Uncertainty principles compared for a quadratic-plus-quartic potential in three dimensions

(a) A particle in three dimensions has H = −∇² + V with V = r⁴/2 − r² (ħ²/2m = 1). E₀ is its lowest energy with angular momentum ℓ = 2. Find which inequalities for the kinetic energy T bound E₀, and how well.
(b) As in (a), with V = 2r⁴ − r².

Bounds are rounded outwards (lower ones down, upper ones up). Gaps and percentages come from the rounded numbers as printed.

(a) Writing ψ = r²Yf(r), with Y a spherical harmonic, makes f a radial function in 7 dimensions, with ∇²f = f″ + 6f′/r and weight r⁶.

The radial field r^q has divergence (q + 6)r^(q − 1), so Cauchy–Schwarz gives 4T⟨r^(2q)⟩ ≥ (q + 6)²⟨r^(q − 1)⟩². The power means ⟨r^k⟩^(1/k) grow with k.

Hardy, q = −1. T ≥ (25/4)⟨1/r²⟩, so H ≥ U = r⁴/2 − r² + 25/(4r²), and
  r²(U − 3) = r⁶/2 − r⁴ − 3r² + 25/4 = (1/2)r²(r² − 2)² + (r² − 5/2)² ≥ 0
gives E₀ ≥ 3.

Coulomb, q = 0. With s = 1/⟨1/r⟩, T ≥ 9/s². But ⟨r²⟩ ≥ s² points the wrong way for −r², so the minimum of s⁴/2 − s² + 9/s², about 4.224, is not shown to be a bound.

Heisenberg, q = 1. With s = √⟨r²⟩, T ≥ 49/(4s²), while ⟨r⁴⟩ ≥ s⁴ and ⟨r²⟩ = s². So ⟨H⟩ ≥ F = s⁴/2 − s² + 49/(4s²), and
  s²(F − 137/25) = s⁶/2 − s⁴ − 137s²/25 + 49/4 = (s² − 27/10)²(s²/2 + 25/16) + (11/80)(s² − 5/2)² ≥ 0
gives E₀ ≥ 137/25 = 5.48.

Upper bound. The mean energy of any trial state is at least E₀. The state f = e^(−ar²/2) has ⟨rⁿ⁺²⟩/⟨rⁿ⟩ = (n + 7)/(2a), and kinetic energy 7a/2. So ⟨H⟩ = 7a/2 + 63/(8a²) − 7/(2a), which has a minimum near a = 1.45, and a = 3/2 gives E₀ ≤ 21/4 + 7/2 − 7/3 = 77/12 < 6.417.

A more flexible state does better. Take f = (1 + r²)φ with φ = e^(−r²), so that f′/φ = −2r³. Averaging over the normalized φ², ⟨rⁿ⁺²⟩/⟨rⁿ⟩ = (n + 7)/4, so ⟨r²⟩ = 7/4, ⟨r⁴⟩ = 63/16, ⟨r⁶⟩ = 693/64 and ⟨r⁸⟩ = 9009/256. Then
  norm = ⟨r⁴ + 2r² + 1⟩ = 63/16 + 7/2 + 1 = 135/16
  kinetic = ⟨4r⁶⟩ = 693/16
  potential = ⟨r⁸/2 − 3r⁴/2 − r²⟩ = 9009/512 − 189/32 − 7/4 = 5089/512
and E₀ ≤ (693/16 + 5089/512)/(135/16) = 5453/864 < 6.312.

So 5.480 ≤ E₀ ≤ 6.312, a gap of 12% of the height above the bottom of the well (6.80). Numerically (uncertified) E₀ ≈ 6.2969. On the same scale the lower bounds 3.000 and 5.480 miss it by 48% and 12%, and the upper bounds 6.417 and 6.312 by 1.8% and 0.22%.

(b) Hardy, q = −1. T ≥ (25/4)⟨1/r²⟩, so H ≥ U = 2r⁴ − r² + 25/(4r²), and
  r²(U − 55/8) = 2r⁶ − r⁴ − 55r²/8 + 25/4 = (r² − 5/4)²(2r² + 4) ≥ 0
gives E₀ ≥ 55/8 > 6.87.

Coulomb, q = 0. With s = 1/⟨1/r⟩, T ≥ 9/s². But ⟨r²⟩ ≥ s² points the wrong way for −r², so the minimum of 2s⁴ − s² + 9/s², about 8.949, is not shown to be a bound.

Heisenberg, q = 1. With s = √⟨r²⟩, T ≥ 49/(4s²), while ⟨r⁴⟩ ≥ s⁴ and ⟨r²⟩ = s². So ⟨H⟩ ≥ F = 2s⁴ − s² + 49/(4s²), and
  s²(F − 89/8) = 2s⁶ − s⁴ − 89s²/8 + 49/4 = 2s²(s² − 3/2)² + 5(s² − 25/16)² + 11/256 ≥ 0
gives E₀ ≥ 89/8 > 11.12.

Upper bound. The state f = e^(−ar²/2) has ⟨rⁿ⁺²⟩/⟨rⁿ⟩ = (n + 7)/(2a), and kinetic energy 7a/2. So ⟨H⟩ = 7a/2 + 63/(2a²) − 7/(2a), which has a minimum near a = 2.49, and a = 5/2 gives E₀ ≤ 35/4 + 126/25 − 7/5 = 1239/100 = 12.39.

A more flexible state does better. Take f = (1 + r²)φ with φ = e^(−13r²/8), so that f′/φ = −13r³/4 − 5r/4. Averaging over the normalized φ², ⟨rⁿ⁺²⟩/⟨rⁿ⟩ = 2(n + 7)/13, so ⟨r²⟩ = 14/13, ⟨r⁴⟩ = 252/169, ⟨r⁶⟩ = 5544/2197 and ⟨r⁸⟩ = 11088/2197. Then
  norm = ⟨r⁴ + 2r² + 1⟩ = 252/169 + 28/13 + 1 = 785/169
  kinetic = ⟨169r⁶/16 + 65r⁴/8 + 25r²/16⟩ = 693/26 + 315/26 + 175/104 = 4207/104
  potential = ⟨2r⁸ + 3r⁶ − r²⟩ = 22176/2197 + 16632/2197 − 14/13 = 36442/2197
and E₀ ≤ (4207/104 + 36442/2197)/(785/169) < 12.28.

So 11.12 ≤ E₀ ≤ 12.28, a gap of 9.4% of the height above the bottom of the well (12.4). Numerically (uncertified) E₀ ≈ 12.267. On the same scale the lower bounds 6.87 and 11.12 miss it by 44% and 9.3%, and the upper bounds 12.39 and 12.28 by 0.99% and 0.10%.